N-representability conditions along a potential curve: starting from two C–N σ bonds and one lone pair of trimethylamine

We compare three geometries.
A. Trimethylamine (C₃H₉N, SMILES CN(C)C, with its heavy atoms numbered from the left). Bond lengths in Å: C1–N, N–C3 1.45.
B. Trimethylamine, with its C1–N, N–C3 and N–C4 bonds stretched from 1.45 to 1.90 Å.
C. Trimethylamine, with its C1–N, N–C3 and N–C4 bonds stretched from 1.45 to 2.25 Å.

We keep 6 electrons in 5 atom-centred combinations of RHF/6-31G orbitals, and freeze the other 28. They are 1 = sp(N), 2 = sp(C1→N), 3 = sp(N→C1), 4 = sp(N→C3), 5 = sp(C3→N). At C, 1 = s(N), 3 = p(N→C1) and 4 = p(N→C3).

H = Σ h_pq E_pq + ½ Σ (pq|rs)(E_pq E_rs − δ_qr E_ps), where E_pq = a_p†a_q + b_p†b_q, and a and b annihilate up and down electrons. Our bounds are for this finite model, defined by these rounded integrals, with h_pq = h_qp, (pq|rs) = (qp|rs) = (rs|pq) and all others zero. Repulsion integrals under 15 were replaced by their mean field. All energies are in millihartree. H leaves out the nuclear repulsion and the frozen electrons' energy, which change with the geometry, so only the gaps can be compared between geometries. Each integral is given at A/B/C.
h11 = −3210/−3162/−3206, h22 = −2357/−1908/−1672, h33 = −3536/−3106/−2887, h44 = −3536/−3106/−2887, h55 = −2357/−1908/−1672, h12 = −60/−93/−67, h13 = −98/−198/−148, h14 = −98/−198/−148, h15 = −60/−93/−67, h23 = −451/−148/−54, h24 = −103/−19/−3, h25 = −65/−28/−11, h34 = −136/−54/−8, h35 = −103/−19/−3, h45 = −451/−148/−54
(11|11) = 712/788/765, (11|22) = 370/298/263, (11|33) = 655/626/633, (11|44) = 655/626/633, (11|55) = 370/298/263, (22|22) = 763/668/622, (22|33) = 513/384/316, (22|44) = 391/307/263, (22|55) = 268/201/167, (33|33) = 947/802/724, (33|44) = 756/671/628, (33|55) = 391/307/263, (44|44) = 947/802/724, (44|55) = 513/384/316, (55|55) = 763/668/622
(13|13) = 60/69/96, (14|14) = 60/69/96, (34|34) = 74/60/47
(11|12) = 20/15/0, (11|13) = 36/0/−29, (11|14) = 36/0/−29, (11|15) = 20/15/0, (11|23) = 0/−19/−21, (11|24) = 15/0/0, (11|34) = −22/−42/−30, (11|35) = 15/0/0, (11|45) = 0/−19/−21, (22|12) = −25/−15/0, (22|13) = 18/40/41, (22|14) = −16/0/0, (22|23) = 21/0/0, (22|24) = −17/0/0, (22|34) = 20/0/0, (22|35) = 16/0/0, (33|13) = 32/58/54, (33|14) = −17/0/0, (33|34) = 27/19/0, (33|35) = 27/0/0, (33|45) = −15/−17/−17, (44|13) = −17/0/0, (44|14) = 32/58/54, (44|23) = −15/−17/−17, (44|24) = 27/0/0, (44|34) = 27/19/0, (55|13) = −16/0/0, (55|14) = 18/40/41, (55|15) = −25/−15/0, (55|24) = 16/0/0, (55|34) = 20/0/0, (55|35) = −17/0/0, (55|45) = 21/0/0
(13|14) = 0/−28/−21, (13|34) = 0/0/16, (14|34) = 0/0/16

We want one set of conditions that bounds the energy E of the lowest singlet well at all three geometries. Which are needed where? The variational 2-RDM (two-electron reduced density matrix) lower bound, or bootstrap, is a semidefinite program. Its unknowns are the one- and two-body moments (expectation values), and it minimizes ⟨H⟩ under conditions that the true state meets. The moments that it finds, the minimizer, need not be those of any state. They can be taken real, and averaged over spin rotations. We start with the sum rules ⟨N⟩ = 6, ⟨E_pq N⟩ = 6⟨E_pq⟩ and ⟨S²⟩ = 0, and with ⟨O†O⟩ ≥ 0 for every O that removes two electrons (the P condition), adds two (Q) or moves one (G). At each step we try further conditions, going on to larger ones, up to a limit, if none gains much. We shortlist them by their results, and from that list keep the cheapest that lowers the largest gap at least half as much as the best.

For orbital 1, say, α1 = a1†a1, β1 = b1†b1, α1′ = 1 − α1, n1 = E11, m1 = 2 − n1, q1 = n1 − 1, S1 is its spin, and z1 and s1 project on zero and single occupation. Numbers are computed in floating point unless they are called proved. Proved bounds are rounded outwards. Unproved energies and gains can be off by 1 in their last digit, as we round them so that they add up. Working uses the printed numbers, an expectation value given without working uses the unrounded moments, and a 0 may be a small number rounded.

The upper bounds come from trial states. Their main configurations are given as the number of electrons in each orbital, with their weights rounded down.
At A, the lowest singlet eigenvector is at −12257.979, with 21111 33.8%, 21120 15.6%, 20211 15.6%, 22011 8.5%, 21102 8.5%, 20220 6.0%.
At B, the lowest singlet eigenvector is at −10347.964, with 21111 46.5%, 21120 13.9%, 20211 13.9%, 22011 6.8%, 21102 6.8%, 22020 3.1%.
At C, the lowest singlet eigenvector is at −9689.417, with 21111 63.5%, 21120 10.0%, 20211 10.0%, 22011 4.8%, 21102 4.8%, 22020 1.5%.

Step 1. P, Q and G leave gaps of 1.384, 3.464 and 5.100.

We look at A. We show a few of the moments, rounded, in units of 10⁻⁴. We mostly pick ones that differ a lot from the trial state's, or that a test below depends on.
moment | meaning | trial state | minimizer
S2·S4 | spin correlation of sp(C1→N) and sp(N→C3) | −113 | −158
S2·S5 | spin correlation of sp(C1→N) and sp(C3→N) | 106 | 154
S3·S4 | spin correlation of sp(N→C1) and sp(N→C3) | 108 | 157
S3·S5 | spin correlation of sp(N→C1) and sp(C3→N) | −113 | −158
S4·S5 | spin correlation of sp(N→C3) and sp(C3→N) | −4354 | −4381
E31² | a pair from sp(N) to sp(N→C1) | −119 | −148
E41² | a pair from sp(N) to sp(N→C3) | −119 | −148
Against the trial state, the minimizer changes the terms of H that move no electrons by −2.73. Among the others, it saves most on moving a pair from sp(N) to sp(N→C1) (−0.18), then a pair from sp(N) to sp(N→C3) (−0.18), then an electron from sp(C1→N) to sp(N→C3) (−0.06).

To find the numbered tests, we scan thousands of simple inequalities at the minimizer, and pick a few that it breaks, favouring short ones with a large estimated gain.

Erdahl's T2 condition is ⟨O†O + OO†⟩ ≥ 0 for any sum O of products of a creator followed by two annihilators. The three-body terms cancel.
(1) This tests the amplitude for moving an electron from sp(N→C1) to sp(C3→N) with the T2 operators u = b4†a4a5, v = b2†a2a3 and w = b3†a3a5, writing (u,v) for ⟨u†v + vu†⟩.
(u,u) = ⟨α4β4′α5 + α4′β4α5′⟩ = ⟨½ s4 + ⅔ S4·S5⟩ = ½(5846) + ⅔(−4381) ≈ 2.3
(v,v) = ⟨α2β2′α3 + α2′β2α3′⟩ = ⟨½ s2 + ⅔ S2·S3⟩ = ½(5848) + ⅔(−4381) ≈ 3.3
(w,w) = ⟨α3β3′α5 + α3′β3α5′⟩ = ⟨½ s3 + ⅔ S3·S5⟩ = ½(5846) + ⅔(−158) ≈ 2818
(u,v) = 0
(u,w) = ⟨−a3†b4†b3a4⟩ = ⟨⅔ S3·S4⟩ = ⅔(157) ≈ 105
(v,w) = ⟨a5†b2†b3a2⟩ = ⟨⅙ E53 + ⅙ E53q2 + ⅓ E23E52⟩ = ⅙(0) + ⅙(53) + ⅓(−185) ≈ −53
For O = 20u − 8v − w, (O,O) = 400(2.3) + 64(3.3) + 2818 − 320(0) − 40(105) + 16(−53) ≈ −1099, which is impossible. The trial state gives 1238. Mixing in 1099/2337 ≈ 47% of the trial state would repair it, so alone it can close at most that much of the gap.

We look at B.
moment | meaning | trial state | minimizer
S2·S5 | spin correlation of sp(C1→N) and sp(C3→N) | 233 | 344
S3·S4 | spin correlation of sp(N→C1) and sp(N→C3) | 263 | 381
S4·S5 | spin correlation of sp(N→C3) and sp(C3→N) | −5045 | −5097
E31 | an electron from sp(N) to sp(N→C1) | 293 | 328
E41 | an electron from sp(N) to sp(N→C3) | 293 | 328
Against the trial state, the minimizer changes the terms of H that move no electrons by −5.09. Among the others, it saves most on moving an electron from sp(N) to sp(N→C1) (−0.87), then an electron from sp(N) to sp(N→C3) (−0.87), then a pair from sp(N) to sp(N→C1) (−0.40).

(2) This tests the amplitude for moving two electrons from sp(C1→N) and sp(N→C3) to sp(N→C1) and sp(C3→N) with the T2 operators u = b4†a4a5, v = b3†a2a4 and w = b3†a3a5.
(u,u) = ⟨α4β4′α5 + α4′β4α5′⟩ = ⟨½ s4 + ⅔ S4·S5⟩ = 14
(v,v) = ⟨α2β3′α4 + α2′β3α4′⟩ = ⟨¼ − ¼ q2q3 + ¼ q2q4 − ¼ q3q4 + ⅓ S2·S3 + ⅓ S2·S4 + ⅓ S3·S4⟩ = 1726
(w,w) = ⟨α3β3′α5 + α3′β3α5′⟩ = ⟨½ s3 + ⅔ S3·S5⟩ = 3143
(u,v) = ⟨a5†b3†b4a2⟩ = ⟨⅙ E32E54 + ⅓ E52E34⟩ = 108
(u,w) = ⟨−a3†b4†b3a4⟩ = ⟨⅔ S3·S4⟩ = 254
(v,w) = ⟨a3†a5†a4a2⟩ = ⟨⅙ E32E54 − ⅙ E52E34⟩ = 2279
For O = 3u + v − w, (O,O) = 9(14) + 1726 + 3143 + 6(108) − 6(254) − 2(2279) = −439, which is impossible. The trial state gives 245. So alone it can close at most 439/684 ≈ 64% of the gap.

We look at C.
moment | meaning | trial state | minimizer
S2·S5 | spin correlation of sp(C1→N) and sp(C3→N) | 643 | 762
S3·S4 | spin correlation of p(N→C1) and p(N→C3) | 649 | 796
S4·S5 | spin correlation of p(N→C3) and sp(C3→N) | −5830 | −5948
E31² | a pair from s(N) to p(N→C1) | −131 | −167
E52E34 | electrons from sp(C1→N) to sp(C3→N) and from p(N→C3) to p(N→C1) | −3010 | −3457
Against the trial state, the minimizer changes the terms of H that move no electrons by −4.69. Among the others, it saves most on moving a pair from s(N) to p(N→C1) (−0.34), then a pair from s(N) to p(N→C3) (−0.34), then a pair from p(N→C1) to p(N→C3) (−0.27).

(3) This tests the amplitude for moving two electrons from sp(C1→N) and p(N→C3) to p(N→C1) and sp(C3→N) with the T2 operators u = E43a2, v = E52a2 and w = E42a3.
(u,u) = ⟨½ + ½ q2q3 − ½ q2q4 − ½ q3q4 − 2 S3·S4⟩ = 2488
(v,v) = ⟨½ − ½ s2 − ½ q2q5⟩ = 1082
(w,w) = ⟨½ + ½ q2q3 − ½ q2q4 − ½ q3q4 − 2 S2·S4⟩ = 5694
(u,v) = ⟨½ E52E34⟩ = −1729
(u,w) = ⟨−¼ − ¼ q2q3 + ¼ q2q4 + ¼ q3q4 − S2·S3 + S2·S4 + S3·S4⟩ = 3898
(v,w) = ⟨−½ E32E54 − ½ E52E34⟩ = −2088
For O = 3u + 3v − w, (O,O) = 9(2488) + 9(1082) + 5694 + 18(−1729) − 6(3898) − 6(−2088) = −4158, which is impossible. The trial state gives 2371. So alone it can close at most 4158/6529 ≈ 64% of the gap.

(4) W = 8 S4·S5 + 3 S2·S4 vanishes unless p(N→C3) has an unpaired electron. If only orbital 5 has one too, W ≥ −6, and if only 2 has, W ≥ −9/4. If both have, W is 11/4 in the quartet and −25/4 or ¾ in the doublets. So W ≥ −(25/4) s4.
⟨(25/4) s4 + 8 S4·S5 + 3 S2·S4⟩ = (25/4)(7933) + 8(−5948) + 3(−807) ≈ −424, which is impossible. The trial state gives 604. So alone it can close at most 424/1028 ≈ 41% of the gap.

Braces limit O to some orbitals. Three sets in braces give the orbitals for each of O's three factors. Doublet or quartet limits O to that spin. We can ask that a few orbitals have a positive reduced density matrix, with only the electron numbers and spins that the other orbitals can complete. Its higher moments are new unknowns, shared with any other condition on those orbitals.
A condition's cost is its number of Lagrange multipliers: one for an equation or inequality, and r(r + 1)/2 for each spin block with r rows, which makes 1000 for P, Q and G. Its gain is the rise in the bound when we add it and solve again.
To search for good orbitals for a type of condition, we estimate the gains of many choices at one geometry, solve with up to three of the most promising, and list the best at that geometry. Other candidates may just take the orbitals of a numbered test. In all we solve with 21 conditions, and list 14.
condition | cost | gain at A | gain at B | gain at C | largest gap
(1) alone | 1 | 0.035 | 0.031 | 0.136 | 4.964
(2) alone | 1 | 0.140 | 0.282 | 1.621 | 3.479
(4) alone | 1 | 0.000 | 0.000 | 0.236 | 4.864
(3) alone | 1 | 0.000 | 0.000 | 0.882 | 4.218
(1) with any coefficients | 6 | 0.050 | 0.246 | 1.024 | 4.076
(2) with any coefficients | 6 | 0.174 | 0.345 | 1.870 | 3.230
(3) with any coefficients | 6 | 0.090 | 0.031 | 0.957 | 4.143
density matrix of {1,2} | 15 | 0.000 | 0.000 | 0.000 | 5.100
quartet T2 on {4,5}†{2,5}{4,5} | 21 | 0.039 | 0.056 | 0.240 | 4.860
quartet T2 on {3,4}†{3,5}{4,5} | 21 | 0.045 | 0.344 | 1.049 | 4.051
doublet T2 on {4,5}†{2}{2,3} | 21 | 0.091 | 0.043 | 1.050 | 4.050
quartet T2 on {2,3,4} | 45 | 0.147 | 0.417 | 1.143 | 3.957
(4) for every choice of orbitals | 60 | 0.000 | 0.000 | 0.245 | 4.855
quartet T2 on {2,4}†{2,4,5}{3,4,5} | 78 | 0.513 | 0.817 | 1.383 | 3.717
We keep (2) alone, and the gaps become 1.244, 3.182 and 3.479.

Step 2. The largest gap is at C.
moment | meaning | trial state | minimizer
S2·S3 | spin correlation of sp(C1→N) and p(N→C1) | −5830 | −5881
S2·S4 | spin correlation of sp(C1→N) and p(N→C3) | −776 | −539
S3·S5 | spin correlation of p(N→C1) and sp(C3→N) | −776 | −530
E43 | an electron from p(N→C1) to p(N→C3) | 662 | 847
E52E34 | electrons from sp(C1→N) to sp(C3→N) and from p(N→C3) to p(N→C1) | −3010 | −3445

(5) This tests the amplitude for moving two electrons from sp(C1→N) and p(N→C3) to p(N→C1) and sp(C3→N) with the T2 operators u = b3†a2a3, v = b4†a3a5 and w = b5†a2a5.
(u,u) = ⟨α2α3β3′ + α2′α3′β3⟩ = ⟨½ s3 + ⅔ S2·S3⟩ = 24
(v,v) = ⟨α3β4′α5 + α3′β4α5′⟩ = ⟨¼ − ¼ q3q4 + ¼ q3q5 − ¼ q4q5 + ⅓ S3·S4 + ⅓ S3·S5 + ⅓ S4·S5⟩ = 1162
(w,w) = ⟨α2α5β5′ + α2′α5′β5⟩ = ⟨½ s5 + ⅔ S2·S5⟩ = 4323
(u,v) = ⟨a5†b3†b4a2⟩ = ⟨⅙ E32E54 + ⅓ E52E34⟩ = 95
(u,w) = ⟨−a3†b5†b3a5⟩ = ⟨⅔ S3·S5⟩ = −353
(v,w) = ⟨−a3†b5†b4a2⟩ = ⟨−⅓ E32E54 − ⅙ E52E34⟩ = −1912
For O = 5u + v + w, (O,O) = 25(24) + 1162 + 4323 + 10(95) + 10(−353) + 2(−1912) = −319, which is impossible. The trial state gives 167. So alone it can close at most 319/486 ≈ 66% of the gap.

T1 is like T2, but for products of three annihilators.
We solve with 31 conditions, and list 12. From a long list like this one we also drop some at random, but never the best of all at that geometry.
condition | cost | gain at A | gain at B | gain at C | largest gap
(5) alone | 1 | 0.010 | 0.021 | 0.229 | 3.250
T1 on {1,2} | 3 | 0.000 | 0.000 | 0.000 | 3.479
(5) with any coefficients | 6 | 0.012 | 0.041 | 0.255 | 3.224
density matrix of {1,2} | 15 | 0.000 | 0.000 | 0.000 | 3.479
T1 on {2,3,5} | 37 | 0.002 | 0.137 | 0.192 | 3.287
doublet T2 on {2,3}†{5}{2,4,5} | 55 | 0.024 | 0.087 | 0.132 | 3.347
T1 on {5}{2,3,4}{2,3,5} | 72 | 0.092 | 0.367 | 0.380 | 3.099
doublet T2 on {2,3,4,5}†{4,5}{4,5} | 136 | 0.075 | 0.178 | 0.425 | 3.054
T2 on {2,3,4,5}†{4,5}{4,5} | 146 | 0.075 | 0.178 | 0.425 | 3.054
T1 on {2,3,4,5} | 220 | 0.524 | 0.929 | 0.947 | 2.532
density matrices of {2,3,5}, {2,4,5} and {3,4,5} | 273 | 0.915 | 1.554 | 1.462 | 2.017
quartet T2 on {1,2,3,4,5}†{2,4,5}{3,4,5} | 465 | 1.014 | 1.806 | 1.686 | 1.793
We keep T1 on {2,3,4,5}, and the gaps become 0.720, 2.253 and 2.532.

Step 3. The largest gap is at C.
moment | meaning | trial state | minimizer
s3 | p(N→C1) singly occupied | 7931 | 7871
S2·S4 | spin correlation of sp(C1→N) and p(N→C3) | −776 | −659
S3·S5 | spin correlation of p(N→C1) and sp(C3→N) | −776 | −656
E43 | an electron from p(N→C1) to p(N→C3) | 662 | 753
E52E34 | electrons from sp(C1→N) to sp(C3→N) and from p(N→C3) to p(N→C1) | −3010 | −3192

(6) This tests the amplitude for moving two electrons from sp(C1→N) and p(N→C3) to p(N→C1) and sp(C3→N) with the T2 operators u = b3†a2a3, v = b4†a2a4 and w = b4†a3a5.
(u,u) = ⟨α2α3β3′ + α2′α3′β3⟩ = ⟨½ s3 + ⅔ S2·S3⟩ = 41
(v,v) = ⟨α2α4β4′ + α2′α4′β4⟩ = ⟨½ s4 + ⅔ S2·S4⟩ = 3498
(w,w) = ⟨α3β4′α5 + α3′β4α5′⟩ = ⟨¼ − ¼ q3q4 + ¼ q3q5 − ¼ q4q5 + ⅓ S3·S4 + ⅓ S3·S5 + ⅓ S4·S5⟩ = 1143
(u,v) = ⟨−a3†b4†b3a4⟩ = ⟨⅔ S3·S4⟩ = 389
(u,w) = ⟨a5†b3†b4a2⟩ = ⟨⅙ E32E54 + ⅓ E52E34⟩ = 123
(v,w) = ⟨a3†a5†a4a2⟩ = ⟨⅙ E32E54 − ⅙ E52E34⟩ = 1719
For O = 4u − v + w, (O,O) = 16(41) + 3498 + 1143 − 8(389) + 8(123) − 2(1719) = −269, which is impossible. The trial state gives 167. So alone it can close at most 269/436 ≈ 62% of the gap.

T2′ extends T2 by letting each of its two squares add its own single annihilators, on any of the same orbitals, to O.
We solve with 20 conditions, and list 9.
condition | cost | gain at A | gain at B | gain at C | largest gap
(6) alone | 1 | 0.007 | 0.002 | 0.125 | 2.407
(6) with any coefficients | 6 | 0.007 | 0.006 | 0.126 | 2.406
quartet T2 on {2,3,4} | 45 | 0.005 | 0.008 | 0.039 | 2.493
density matrix of {2,3,5} | 91 | 0.162 | 0.246 | 0.329 | 2.203
T1 on {1,2,3,4} | 220 | 0.105 | 0.243 | 0.291 | 2.241
density matrix of {2,3,4,5} | 475 | 0.636 | 1.543 | 1.524 | 1.008
T2′ on {2,3,4} | 606 | 0.044 | 0.036 | 0.092 | 2.440
all of T1 | 875 | 0.529 | 1.468 | 1.402 | 1.130
T2′ on {1,3,4,5}†{2,3,5}{2,3,5} | 1159 | 0.249 | 0.414 | 0.389 | 2.143
We keep the density matrix of {2,3,4,5}, and the gaps become 0.084, 0.710 and 1.008.

Step 4. The largest gap is at C.
moment | meaning | trial state | minimizer
m1 | holes in s(N) | 193 | 216
z1 | s(N) empty | 13 | 24
S2·S5 | spin correlation of sp(C1→N) and sp(C3→N) | 643 | 619
E31² | a pair from s(N) to p(N→C1) | −131 | −179
E41² | a pair from s(N) to p(N→C3) | −131 | −179

We solve with 9 conditions, and list 5.
condition | cost | gain at A | gain at B | gain at C | largest gap
T1 on {1,3,4,5} | 220 | 0.001 | 0.050 | 0.151 | 0.857
density matrix of {1,2,3,4} | 475 | 0.068 | 0.521 | 0.691 | 0.317
all of T1 | 875 | 0.053 | 0.386 | 0.461 | 0.547
doublet T2 on {1,3,4,5}†{2,3}{1,2,3,4} | 1176 | 0.000 | 0.005 | 0.012 | 0.996
quartet T2 | 1275 | 0.073 | 0.409 | 0.418 | 0.590
We keep the density matrix of {1,2,3,4}, and the gaps become 0.016, 0.189 and 0.317.

The non-parallelity error, the largest gap less the smallest, has gone from 3.716 to 0.301. For comparison, P, Q and G would leave 0.191, 0.785 and 1.130 with all of T1 at a cost of 875, or 0.006, 0.110 and 0.262 with all of T2′ at a cost of 10455.

For the conditions that we kept, the Lagrange multipliers write H as a constant plus terms with nonnegative expectation values (a sum-of-squares certificate, too long to print). Rounding them and the trial states, checking in exact arithmetic and rounding the result outwards proves −12257.996 ≤ E(A) ≤ −12257.979, −10348.153 ≤ E(B) ≤ −10347.963 and −9689.735 ≤ E(C) ≤ −9689.417.
Evaluating the certificate in the trial state shows where the remaining gap at C is, rounded so as to add up: 0.001 in P, 0.076 in Q, 0.191 in G, 0.018 in the density matrix of {2,3,4,5} and 0.031 in the density matrix of {1,2,3,4}. The other conditions have under 0.001 each.